Extinction rate of a population with double branching and death by crowding

Each site of an infinite chain is empty (0) or holds a particle (1). Strings of adjacent sites change as follows:
1 → 0 at rate 1
010 → 111 at rate 1
111 → 101 at rate 1
Bound the gap α above the empty state: the supremum of the rates at which the mean particle number decays exponentially from every finite start.

Bounds are rounded outwards (lower ones down, upper ones up). The percentage width comes from the printed bounds.

Let [w] count the occurrences of a pattern w, with * for any site, and let a prime denote the expected rate of change. Empty sites can be eliminated, as in [10] = [1] − [11]. Then
[1]′ = [1] − 4[11] + [111]
[11]′ = 2[1] − 6[11] + 2[1*1] − 2[111] − [1*11] − [11*1] + 2[1111]
[111]′ = [1] − 2[11] + 2[1*1] − 5[111] − 2[1111] − 2[11*11] + 2[11111]

Lower bounds. These equations need not close. It is enough to find a combination F, at least a multiple of the particle number, with F′ ≤ −γF in every finite configuration; then α ≥ γ.
- F = [1] has F′ = [1] − 4[11] + [111]. On the configurations 1, 11, 101, 111, 1001, 1011, 1101, 1111, −F′/F is −1.00, 1.00, −1.00, 1.33, −1.00, 0.33, 0.33, 1.50. In general −F′ + F = 3[11] + [011] ≥ 0, which does not show decay.
- F = 2[1] − [11] = [1] + [01] has F′ = −2[11] − 2[1*1] + 4[111] + [1*11] + [11*1] − 2[1111]. On the configurations 1, 11, 101, 111, 1001, 1011, 1101, 1111, −F′/F is 0, 0.67, 0.50, 0.50, 0, 0.60, 0.60, 0.40. In general −F′ = [011] + [101] + [0011] + [0101] ≥ 0, which does not show decay.
- F = 100[1] − 83[11] + 37[111] = 54[1] + 9[01] + 37[010] has F′ = −29[1] + 24[11] − 92[1*1] + 81[111] + 83[1*11] + 83[11*1] − 240[1111] − 74[11*11] + 74[11111]. On the configurations 1, 11, 101, 111, 1001, 1011, 1101, 1111, −F′/F is 0.29, 0.29, 0.75, 0.29, 0.29, 0.33, 0.33, 0.62. In general −F′ − 0.29F = 0.07[11] + 0.27[111] + 9[0101] + 9[1010] + 74[1111] + 74[01010] ≥ 0, so α ≥ 0.29.

Upper bounds. Ending the process once its particles span more than 3 sites only speeds the decay. The shapes 1, 11, 101, 111 then have the generator G = [[−2,0,0,1], [2,−2,0,0], [2,0,−4,0], [0,2,2,−4]]. The vector f = (38, 58, 23, 49) has −Gf = (27, 40, 16, 34) ≤ 0.711f, so α ≤ 0.711. Widths 2, 4, 6, 9, 12 with f optimized give 2.00, 0.509, 0.421, 0.3981, 0.39525 (the last in 4 s).

An F with F′ ≥ −γF likewise gives α ≤ γ. Linear programs over the patterns up to each length, verified in integers, give:
length | α ≥ | α ≤ | seconds
1 | fails (≈ −1.0) | 2.00 | 0.2
2 | none | 0.726 | 0.2
3 | 0.290 | 0.573 | 0.2
4 | 0.374 | 0.473 | 0.3
5 | 0.3916 | 0.430 | 0.3
6 | 0.3941 | 0.411 | 0.7
8 | 0.39481 | 0.3984 | 11

So 0.39481 ≤ α ≤ 0.39525, a width of 0.11% of the upper bound. Of the lengths tried, 3 is the first to prove exponential extinction.